Zero-point energy of O₃ with the exact kinetic energy

In O₃, let ρ₁ and ρ₂ be the vectors from the central O to the two outer O atoms, in units of 1.254 Å, and θ the angle between them. Put uᵢ = 1/|ρᵢ|, zᵢ = 1 − uᵢ and d = cos θ + 0.474. With the commonest isotopes and the centre of mass removed, in cm⁻¹,

H = −0.6702(∇₁² + ∇₂²) − (0.8187∇₁ + 0.8187∇₂)² + V₁ + V₂ + 0.6702(u₁² + u₂²)(54600d² − 5500d³) + W,
Vᵢ = 295000zᵢ² − 365000zᵢ³ + 10000000zᵢ⁶,
W = 150000z₁z₂ − 30000(z₁u₁d + z₂u₂d).

The potential was fitted to B3LYP/def2-TZVPP gradients near equilibrium, except for the sixth powers, which were added to keep each Vᵢ above most of its quadratic term. The rounded numbers define H. Bound the lowest of its levels E₀ ≤ E₁ ≤ … with zero angular momentum and no exchange symmetry imposed. All claims are about this model, not about experiment.

Bounds, including any figure marked "at least", are rounded outwards (lower ones down, upper ones up), and the coefficients of inequalities in the safe direction. Gaps and percentages come from the printed bounds.

Three steps lead to a solvable operator below H. The term with the sum of gradients is the central O atom's kinetic energy, which is nonnegative and is dropped. By Sturm's theorem Vᵢ ≥ 237000zᵢ². And completing squares, 150000z₁z₂ ≥ −75000(z₁² + z₂²) and −30000zᵢuᵢd ≥ −22400zᵢ² − 15000·0.6702uᵢ²d².

At zero angular momentum ψ depends only on the lengths ρᵢ and on c = cos θ, and on ρ₁ρ₂ψ each −∇ᵢ² acts as −∂²/∂ρᵢ² + uᵢ²L², with L² = −∂_c(1 − c²)∂_c. What is left therefore separates, since both bonds see the same angular operator L² + 39600d² − 5500d³. Its lowest levels λ are at least 174.25 and 522.95, as found in Legendre polynomials with the potential among high degrees replaced by its minimum.

Each bond is then a Kratzer problem k(−∂²/∂ρ² + λu²) + Dz², with levels D(1 − g/n²) for g = D/k and n = v + ½ + √(g + λ + ¼), v = 0, 1, …. For O–O, k = 0.6702 and D = 237000 − 75000 − 22400 = 139600, so g ≈ 208296 and the lowest has n − √g ≈ 0.691132 and an energy of at least 421.84. Adding the two bonds' energies at the same λ, for quanta (v₁, v₂, angular), gives E₀ ≥ 843.68 from (0, 0, 0), E₁ ≥ 1307.98 from (0, 0, 1), E₂ ≥ 1450.67 from (0, 1, 0) and E₃ ≥ 1450.67 from (1, 0, 0) (200 ms).

That bound on E₀ is 755 under the best upper bound below, or 47% of E₀. In the best trial state below (uncertified), the central atom's kinetic energy accounts for 360 of it, the lowered stretching curves for 123 and the cross terms for 217; the other 55 is gained by relaxing the state.

Temple's inequality needs a bound on E₁ above E₀ ≈ 1599.1, and 1307.98 is below it. Call the separable operator H₀. The levels of H₀ + t(H − H₀) rise with t, so a lower bound at one t holds at all larger t, and for H. If at some t a level's Ritz value is under the known bound on the next, Lehmann's method bounds that level and all lower ones from below. Starting from the separable state (0, 1, 1), with 520 functions (31 s):

t | known | Ritz value of the level beneath, at this t | new bounds
0.06 | E₅ ≥ 1913.45 | 1868.1 | E₄ ≥ 1868.1
0.26 | E₄ ≥ 1868.1 | 1831.7 | E₃ ≥ 1831.6, E₂ ≥ 1818.9
0.42 | E₂ ≥ 1818.9 | 1784.0 | E₁ ≥ 1784

Now take ρ₁^470.3 exp(−469ρ₁) ρ₂^470.3 exp(−469ρ₂) (1 − cos θ)^97(1 + cos θ)^34 times a polynomial in ρ₁, ρ₂ and cos θ. All integrals are rational multiples of its norm (4.3 s). The Ritz energy ε is an upper bound, and with E₁ ≥ 1784 and the variance σ², Temple's lower bound is ε − σ²/(1784 − ε), provided that the denominator is positive.

degree | functions | ε | σ² | Temple's bound | gap/E₀
0 | 1 | 1685.6 | 178600 | below 0 | –
2 | 10 | 1607 | 27430 | 1452 | 9.7%
4 | 35 | 1600 | 3559 | 1580 | 1.3%
6 | 84 | 1599.2 | 392.4 | 1597.0 | 0.14%
8 | 165 | 1599.15 | 38.79 | 1598.93 | 0.014%
10 | 286 | 1599.138 | 3.635 | 1599.118 | 0.0013%

So 1599.118 ≤ E₀ ≤ 1599.138 for O₃. The harmonic frequencies of this H are 1255.86, 1207.97 and 751.33, and half their sum, 1607.58, is too high by at least 8.4. The best state has ⟨zᵢ⟩ = 0.00382 and ⟨d⟩ = 0.00079, uncertified.

Gaps and ratios use the printed bounds unless stated. Intermediate decimals and uncertified values are each rounded from full precision, but the half sum and the gain from relaxing use the printed ones. The final lower bound is the row of degree 10.